Density-matrix bounds for singlet cyanocarbene (HCCN) as C2–C1–H bends, (8e, 7o)

The model geometry, chosen for the singlet, is planar Cs, with these bond lengths in Å: C1–C2 1.38; C2–N 1.18; C1–H 1.06. Angles: C1–C2–N 180°, H–C1–C2 117°. From there the angle C2–C1–H is set to θ = 90°, 105°, 120°, 135°, 150°, 165° and 180°, the two arms turning rigidly in the molecular plane. At each point H is the Coulomb Hamiltonian of 8 electrons in the 7 natural orbitals of a ¹A′ CASSCF/def2-SVP solution, with 6 inner orbitals (6 a′) kept full. This finite model is defined by its integrals in double precision, and its lower bounds say nothing about the continuum.

Orbitals at 120° (Cs labels; main atomic weights):
1 (a′): on N; N 2s 58%, N 2p 36%
2 (a′): in-plane π(C1–C2, C2–N); C2 2p 43%, N 2p 39%
3 (a″): π(C2–N); C2 2p 51%, N 2p 42%
4 (a′): nonbonding; C1 2p 50%, C1 2s 25%
5 (a″): mixed π; C1 2p 63%, N 2p 31%
6 (a′): in-plane π*(C2–N); C2 2p 53%, N 2p 38%
7 (a″): π*(C1–C2, C2–N); C2 2p 43%, C1 2p 27%

E(θ) is H's lowest singlet eigenvalue, in millihartree (mEh) from −130.503 hartree. The correlation energy will mean its depth below the restricted Hartree–Fock solution of H that is reached from Φ, the closed-shell determinant of these orbitals with most weight in that state. How do the lower bounds hold up along this path, and do MP2 or coupled cluster fall below them?

Energy bounds are rounded outwards (lower ones down, upper ones up), and MP2, CCSD and CCSD(T) energies towards E. The bounds' gaps, and the percentages that follow, come from the printed numbers.

⟨H⟩ is linear in the one- and two-electron density matrices (the moments), so its minimum under conditions that every state obeys is a lower bound, here certified in interval arithmetic. The minimizing moments are called the optimum. With annihilators a, occupations n = a†a and their total N, ⟨B†B⟩ ≥ 0 for any linear combination B of monomials aa (D), a†a† (Q) or a†a (G). For aaa (T1) or a†aa (T2), the three-electron terms cancel in ⟨B†B + BB†⟩ ≥ 0. The moments are spin-invariant, and obey the sum rules ⟨X(N − 8)⟩ = ⟨XS_z⟩ = 0 for X = 1 or a†a.

Full CI gives the trial state Ψ (¹A′), which is numerically exact, so the gaps below are the lower bounds' own slack.
θ | natural occupations | weight of Φ | correlation energy | E ≤
90° | 1.99 1.95 1.92 1.91 0.11 0.07 0.05 | 0.89 | 108 | −100.708
105° | 1.99 1.95 1.92 1.90 0.12 0.07 0.05 | 0.89 | 108 | −111.529
120° | 1.99 1.95 1.92 1.88 0.14 0.07 0.05 | 0.88 | 108 | −109.871
135° | 1.99 1.95 1.91 1.82 0.19 0.07 0.05 | 0.85 | 106 | −100.789
150° | 1.99 1.95 1.92 1.61 0.41 0.07 0.05 | 0.74 | 106 | −90.46
165° | 1.99 1.94 1.93 1.21 0.80 0.07 0.06 | 0.55 | 109 | −84.71
180° | 1.99 1.93 1.93 1.01 1.01 0.06 0.06 | 0.45 | 112 | −83.57

Lower bounds, with each gap as a share of the correlation energy:
θ | DQ | DQG | DQG+T1 | DQG+T1+T2
90° | −688 (544%) | −114.18 (12%) | −106.67 (5.5%) | −101.742 (0.96%)
105° | −720 (563%) | −126.26 (14%) | −118.21 (6.2%) | −112.660 (1.0%)
120° | −746 (589%) | −126.80 (16%) | −117.81 (7.4%) | −111.144 (1.2%)
135° | −769 (630%) | −121.9 (20%) | −110.79 (9.4%) | −102.387 (1.5%)
150° | −773 (644%) | −118.3 (26%) | −102.67 (12%) | −92.82 (2.2%)
165° | −768 (627%) | −117.7 (30%) | −99.27 (13%) | −88.23 (3.2%)
180° | −765 (608%) | −117.5 (30%) | −99.01 (14%) | −87.74 (3.7%)
mean seconds | 0.1 | 0.2 | 0.5 | 3.0

Next is the DQG optimum, uncertified. An eigenvalue is the least value of a condition's mean square over B with coefficients of norm 1 (– if above −10⁻⁵). At 150°, 165° and 180° another singlet is so close that the optimum may resemble a mixture of states.
θ | DQG gap | largest difference from Ψ's occupations | T1 eigenvalue | T2 eigenvalue | gap closed by T1
90° | 13.472 | 0.036 | −0.016 | −0.023 | 56%
105° | 14.731 | 0.042 | −0.017 | −0.025 | 55%
120° | 16.929 | 0.056 | −0.019 | −0.028 | 53%
135° | 21.111 | 0.11 | −0.023 | −0.034 | 53%
150° | 27.84 | 0.29 | −0.027 | −0.039 | 56%
165° | 32.99 | 0.16 | −0.031 | −0.041 | 56%
180° | 33.93 | 0.028 | −0.031 | −0.040 | 54%

At 120°, Ψ has the leading weights |2222000⟩ 0.877, |2220200⟩ 0.028, |2211110⟩ 0.017 (digits are occupations of that point's natural orbitals, in order). The DQG optimum violates T1, for example on orbitals 3 [π(C2–N)], 5 [mixed π] and 7 [π*(C1–C2, C2–N)]. For B = a₇↑a₅↑a₃↑ (braces are anticommutators), {B†, B} = n₃↑n₅↑n₇↑ + (1−n₃↑)(1−n₅↑)(1−n₇↑) = 1 − n₃↑ − n₅↑ − n₇↑ + n₃↑n₅↑ + n₃↑n₇↑ + n₅↑n₇↑ has the mean 0.001 in Ψ, but −0.011 in that optimum. Alone, this inequality gives E ≥ −125.86, closing 5.6% of the gap.

That optimum also violates T2, for example on orbitals 3 [π(C2–N)], 6 [in-plane π*(C2–N)] and 7 [π*(C1–C2, C2–N)]. Take B₁ = a†₆↓a₇↑a₃↓ and B₂ = a†₆↑a₇↑a₃↑.
rounded mean of | Ψ | DQG
{B₁†, B₁} = n₃↓(1−n₆↓)n₇↑ + (1−n₃↓)n₆↓(1−n₇↑) = n₆↓ − n₃↓n₆↓ + n₃↓n₇↑ − n₆↓n₇↑ | 0.019 | 0.003
{B₂†, B₂} = n₃↑(1−n₆↑)n₇↑ + (1−n₃↑)n₆↑(1−n₇↑) | 0.016 | 0.000
{B₁†, B₂} = −[n₇↑ + (1−n₇↑)]a†₃↓a†₆↑a₆↓a₃↑ = −a†₃↓a†₆↑a₆↓a₃↑ | −0.004 | −0.009
In the last column B₂ has a mean square of about zero, which by Cauchy–Schwarz leaves no room for such a cross term. For B = B₁ + B₂, ⟨B†B + BB†⟩ = 0.003 + 0.000 − 2×0.009 = −0.015, against 0.027 in Ψ. Alone, this 2×2 block gives E ≥ −126.51, closing 1.7% of the gap.

At 180°, where the DQG gap is largest in mEh, Ψ has the leading weights |2222000⟩ 0.455, |2220200⟩ 0.455, |2211110⟩ 0.016. The DQG optimum violates T1, for example on orbitals 2 [π(C1–C2, C2–N)], 4 [nonbonding π] and 6 [π*(C1–C2, C2–N)]. For B = a₆↑a₄↑a₂↑, {B†, B} = n₂↑n₄↑n₆↑ + (1−n₂↑)(1−n₄↑)(1−n₆↑) = 1 − n₂↑ − n₄↑ − n₆↑ + n₂↑n₄↑ + n₂↑n₆↑ + n₄↑n₆↑ has the mean 0.002 in Ψ, but −0.027 in that optimum. Alone, this inequality gives E ≥ −113.0, closing 13% of the gap.

That optimum also violates T2, for example on orbitals 2, 3 [π(C1–C2, C2–N)], 5 [nonbonding π] and 6, 7 [π*(C1–C2, C2–N)]. Take B₁ = a†₂↑a₅↑a₃↑ and B₂ = a†₆↑a₇↑a₅↑.
rounded mean of | Ψ | DQG
{B₁†, B₁} = (1−n₂↑)n₃↑n₅↑ + n₂↑(1−n₃↑)(1−n₅↑) = n₂↑ − n₂↑n₃↑ − n₂↑n₅↑ + n₃↑n₅↑ | 0.027 | 0.012
{B₂†, B₂} = n₅↑(1−n₆↑)n₇↑ + (1−n₅↑)n₆↑(1−n₇↑) | 0.023 | −0.001
{B₁†, B₂} = −[n₅↑ + (1−n₅↑)]a†₃↑a†₆↑a₇↑a₂↑ = −a†₃↑a†₆↑a₇↑a₂↑ | −0.012 | −0.021
The last column's −0.001 for B₂ is already impossible, and the cross term makes it worse. For B = B₁ + B₂, ⟨B†B + BB†⟩ = 0.012 − 0.001 − 2×0.021 = −0.031, against 0.026 in Ψ. Alone, this 2×2 block gives E ≥ −115.6, closing 5.6% of the gap.

MP2, CCSD (iterated from the CISD amplitudes) and CCSD(T) are floating-point values for the same H, on the restricted Hartree–Fock solution that Φ relaxes to.
θ | HOMO–LUMO gap (hartree) | MP2 | CCSD | CCSD(T)
90° | 0.52 | −71.6 | −98.3 | −99.50
105° | 0.50 | −82.5 | −108.9 | −110.23
120° | 0.47 | −80.5 | −106.9 | −108.43
135° | 0.42 | −70.2 | −97.0 | −99.07
150° | 0.38 | −57.1 | −85.0 | −88.2
165° | 0.36 | −46.5 | −76.5 | −81.7
180° | 0.36 | −42.5 | −73.8 | −80.4
All the values shown lie above the upper bounds, and so above E.

One point's lower bound and another's upper bound enclose E(180°) − E(105°), which the trial energies put at 27.959.
conditions | at least | at most | width over that
DQG | −117.5 − (−111.529) = −5.971 | −83.57 − (−126.26) = 42.69 | 174%
DQG+T1 | −99.01 − (−111.529) = 12.519 | −83.57 − (−118.21) = 34.64 | 79%
DQG+T1+T2 | −87.74 − (−111.529) = 23.789 | −83.57 − (−112.660) = 29.09 | 19%
DQG+T1+T2 proves that 105° is the lowest of these points in this orbital space, whereas DQG+T1 cannot rule out 120°.